The magnetic field that flips a spin in a two-electron centre of charge 3 with g = 4

In atomic units and in the continuum, two electrons with g-factor 4 have H = Σ ((pᵢ + B × rᵢ/2)²/2 − 3/rᵢ + 2B·sᵢ) + 1/r₁₂. Bound B*, the infimum of the field strengths at which the lowest triplet is below the lowest singlet.

Final and intermediate bounds are rounded outwards (lower ones down, upper ones up), with their coefficients rounded in the safe direction. Gaps come from the printed bounds.

1. Triplets from below. Drop the repulsion, so that a triplet fills two different orbitals. With m the angular momentum along B and ρ the distance from that axis, the field adds mB/2 + B²ρ²/8, so levels with m = 0 can only rise. For m ≠ 0, (m² − 1)/ρ² + B²ρ²/4 ≥ B√(m² − 1) ≥ B(|m| − 1) gives (m/ρ + Bρ/2)² ≥ 1/ρ² − B, so those lie at most B/2 below the field-free 2p level. The two lowest orbitals are at least −9/2 and −9/8 − B/2, and with their spins a triplet has at least −45/8 − 5B/2.

2. A singlet. Two electrons in e^(−2.69r) repel by 5·2.69/8 and have ⟨ρ²⟩ = 2/2.69², so their energy is 2.69² − (6 − 5/8)·2.69 + B²/(2·2.69²) ≤ −7.22 + 0.0691B². Since −7.22 + 0.0691·0.627² ≤ −45/8 − (5/2)·0.627, no triplet is lower up to B = 0.627.

3. Singlets from below. By the diamagnetic inequality, no singlet lies below the field-free ground state. There the repulsion is at least 1/⟨r₁₂⟩ = 48/35 times the projector on the bare 1s² (Bazley), and the next bare level is 27/8 higher. That gives −9 + min(48/35, 27/8) ≥ −7.63.

4. A triplet at B = 1.4. e^(−3r) has 3²/2 − 3·3 + 1.4²/(4·3²) ≤ −4.445, and (x − iy)e^(−1.7r), with ⟨ρ²⟩ = 6/1.7², has 1.7²/2 − 3·1.7/2 − 1.4/2 + 3·1.4²/(4·1.7²) ≤ −1.296. They are orthogonal and exchange only lowers their determinant, so by Newton's theorem they repel by at most the second's ⟨1/r⟩ = 1.7/2. With both spins down the total is at most −4.445 − 1.296 + 0.85 − 2.8 = −7.691 < −7.63, below every singlet.

Result: 0.627 ≤ B* ≤ 1.4. The gap is 55.2% of the upper bound, 1.4.

Second case. Two electrons with g-factor 6 have H = Σ ((pᵢ + B × rᵢ/2)²/2 − 3/rᵢ + 3B·sᵢ) + 1/r₁₂.

1. Triplets from below. The two lowest orbitals are at least −9/2 and −9/8 − B/2, and with their spins a triplet has at least −45/8 − 7B/2.

2. A singlet. Two electrons in e^(−2.69r) repel by 5·2.69/8 and have ⟨ρ²⟩ = 2/2.69², so their energy is 2.69² − (6 − 5/8)·2.69 + B²/(2·2.69²) ≤ −7.22 + 0.0691B². Since −7.22 + 0.0691·0.451² ≤ −45/8 − (7/2)·0.451, no triplet is lower up to B = 0.451.

3. Singlets from below. As in the last case.

4. A triplet at B = 0.87. e^(−3r) has 3²/2 − 3·3 + 0.87²/(4·3²) ≤ −4.478, and (x − iy)e^(−1.4r), with ⟨ρ²⟩ = 6/1.4², has 1.4²/2 − 3·1.4/2 − 0.87/2 + 3·0.87²/(4·1.4²) ≤ −1.265. They are orthogonal and exchange only lowers their determinant, so by Newton's theorem they repel by at most the second's ⟨1/r⟩ = 1.4/2. With both spins down the total is at most −4.478 − 1.265 + 0.7 − 2.61 = −7.653 < −7.63, below every singlet.

Result: 0.451 ≤ B* ≤ 0.87. The gap is 48.2% of the upper bound, 0.87.

Third case. Two electrons with g-factor 10 have H = Σ ((pᵢ + B × rᵢ/2)²/2 − 3/rᵢ + 5B·sᵢ) + 1/r₁₂.

1. Triplets from below. The two lowest orbitals are at least −9/2 and −9/8 − B/2, and with their spins a triplet has at least −45/8 − 11B/2.

2. A singlet. Two electrons in e^(−2.69r) repel by 5·2.69/8 and have ⟨ρ²⟩ = 2/2.69², so their energy is 2.69² − (6 − 5/8)·2.69 + B²/(2·2.69²) ≤ −7.22 + 0.0691B². Since −7.22 + 0.0691·0.288² ≤ −45/8 − (11/2)·0.288, no triplet is lower up to B = 0.288.

3. Singlets from below. As in the last case.

4. A triplet at B = 0.52. e^(−3r) has 3²/2 − 3·3 + 0.52²/(4·3²) ≤ −4.492, and (x − iy)e^(−1.2r), with ⟨ρ²⟩ = 6/1.2², has 1.2²/2 − 3·1.2/2 − 0.52/2 + 3·0.52²/(4·1.2²) ≤ −1.199. They are orthogonal and exchange only lowers their determinant, so by Newton's theorem they repel by at most the second's ⟨1/r⟩ = 1.2/2. With both spins down the total is at most −4.492 − 1.199 + 0.6 − 2.6 = −7.691 < −7.63, below every singlet.

Result: 0.288 ≤ B* ≤ 0.52. The gap is 44.6% of the upper bound, 0.52.